5 to 20 fermions held together by a Gaussian well in one dimension

N identical fermions move in the one-dimensional continuum at zero total momentum, with H = Σpᵢ²/2m + Σv(rᵢⱼ) over all pairs and v(r) = −4 exp(−r²). Units are ħ = m = 1. They have three spin states. Bound the bottom E of the spectrum when these hold 2 + 2 + 1, 4 + 4 + 4, 5 + 5 + 5 or 7 + 7 + 6 particles.

Bounds are rounded outwards (lower ones down, upper ones up), with each boson energy in the summary rounded up. Gaps come from the printed numbers.

Pairs. At zero total momentum H is the sum over pairs of ap² + v with a = 2/N (Hall–Post), so an even pair is above that operator's lowest even level, and an odd pair above its lowest odd one (0 if there is none). Even pairs outnumber odd ones by at most Σ(column − row) over the Young diagram whose columns are the spin populations.
Stars. H is also half the sum, over each choice of a central particle, of the others moving independently around it in ap² + v with a = 1/(N − 1) (Lévy-Leblond). They must fill its levels by Pauli's rule. Let Fₙ be the sum of the lowest n, and F′ₙ the same for particles that must vanish at the centre, which see each odd level twice. A spin state with n particles then contributes [(N − n)Fₙ + nF′ₙ₋₁]/2.
Upper bounds come from determinants of oscillator orbitals, the lowest being exp(−r²/2s). With Q quanta, their internal kinetic energy is (Q + (1/2)(N − 1))/2s, and their potential energy is a sum of Talmi integrals Iₖ, the means of v in the densities r²ᵏ exp(−r²/2s). As v is concave in r², any tangent α + λr² lies above it, and that solvable problem bounds E from the same side (envelope theory).

N = 2 + 2 + 1. At a = 2/5 the even and odd levels are at least −2.887 and −1.018. The diagram gives 2, so at least 4 of the 10 pairs are odd, and E ≥ 6 × (−2.887) + 4 × (−1.018) ≥ −21.40. At a = 1/4 the lowest states are at or above −3.095, −1.498 and −0.388, so E ≥ 3 F₂ + 2 F′₁ + 2 F₁ = 3 × (−4.593) + 2 × (−1.498) + 2 × (−3.095) ≥ −22.97. The determinant has Q = 2 and ⟨H⟩ = 2/s + (23/4)I₀ + (7/2)I₁ + (3/4)I₂. At s = 0.254, I₀, I₁, … ≈ −3.25731, −2.16002, −1.43237, so ⟨H⟩ ≈ 7.8740 − 27.3639 and E ≤ −19.48. The tangent at r = 0.619 has α ≈ −3.7716 and λ ≈ 2.7268, so E ≤ 10α + 4√(10λ) ≤ −16.82.

N = 4 + 4 + 4. At a = 1/6 the even and odd levels are at least −3.247 and −1.879. The diagram gives −6, so at least 36 of the 66 pairs are odd, and E ≥ 30 × (−3.247) + 36 × (−1.879) ≥ −165.1. At a = 1/11 the lowest states are at or above −3.432, −2.368, −1.459, −0.726 and −0.205, so E ≥ 12 F₄ + 6 F′₃ = 12 × (−7.985) + 6 × (−5.462) ≥ −128.6. The determinant has Q = 18 and ⟨H⟩ = 11.75/s + ⟨V⟩. At s = 0.212, ⟨H⟩ ≈ 55.425 − 149.317 and E ≤ −93.8. The tangent at r = 0.763 has α ≈ −3.536 and λ ≈ 2.235, so E ≤ 66α + 23.5√(24λ) ≤ −61.2.

N = 5 + 5 + 5. At a = 2/15 the even and odd levels are at least −3.320 and −2.070. The diagram gives −15, so at least 60 of the 105 pairs are odd, and E ≥ 45 × (−3.320) + 60 × (−2.070) ≥ −273.6. At a = 1/14 the lowest states are at or above −3.493, −2.535, −1.697, −0.991, −0.438 and −0.078, so E ≥ 15 F₅ + 7.5 F′₄ = 15 × (−9.154) + 7.5 × (−7.052) ≥ −190.2. The determinant has Q = 30 and ⟨H⟩ = 18.5/s + ⟨V⟩. At s = 0.214, ⟨H⟩ ≈ 86.45 − 219.01 and E ≤ −132.5. The tangent at r = 0.823 has α ≈ −3.408 and λ ≈ 2.032, so E ≤ 105α + 37√(30λ) ≤ −68.9.

N = 7 + 7 + 6. At a = 1/10 the even and odd levels are at least −3.406 and −2.298. The diagram gives −38, so at least 114 of the 190 pairs are odd, and E ≥ 76 × (−3.406) + 114 × (−2.298) ≥ −520.9. At a = 1/19 the lowest states are at or above −3.561, −2.725, −1.976, −1.320, −0.768, −0.336, −0.057 and −0.001 (just under the continuum), so E ≥ 13 F₇ + 7 F′₆ + 7 F₆ + 3 F′₅ = 13 × (−10.743) + 7 × (−8.762) + 7 × (−10.686) + 3 × (−8.426) ≥ −301.1. The determinant has Q = 57 and ⟨H⟩ = 33.25/s + ⟨V⟩. At s = 0.225, ⟨H⟩ ≈ 147.8 − 348.2 and E ≤ −200.4. The tangent at r = 0.919 has α ≈ −3.171 and λ ≈ 1.719, so E ≤ 190α + 66.5√(40λ) ≤ −51.0.

Summary. The first bound puts every pair in the even level. The gap is between the best lower bound and the upper one, relative to the size of the lower bound.
N | no Pauli rule | parity | stars | upper bound | gap
2 + 2 + 1 | −28.87 | −21.40 | −22.97 | −19.48 | 9.0% (parity)
4 + 4 + 4 | −214.4 | −165.1 | −128.6 | −93.8 | 27% (stars)
5 + 5 + 5 | −348.6 | −273.6 | −190.2 | −132.5 | 30% (stars)
7 + 7 + 6 | −647.2 | −520.9 | −301.1 | −200.4 | 33% (stars)
Subtracting the energy of a Gaussian state of as many bosons proves that antisymmetry costs at least −21.40 + 28.80 = 7.40 for N = 5, −128.6 + 214.1 = 85.5 for N = 12, −190.2 + 348.4 = 158.2 for N = 15 and −301.1 + 646.8 = 345.7 for N = 20.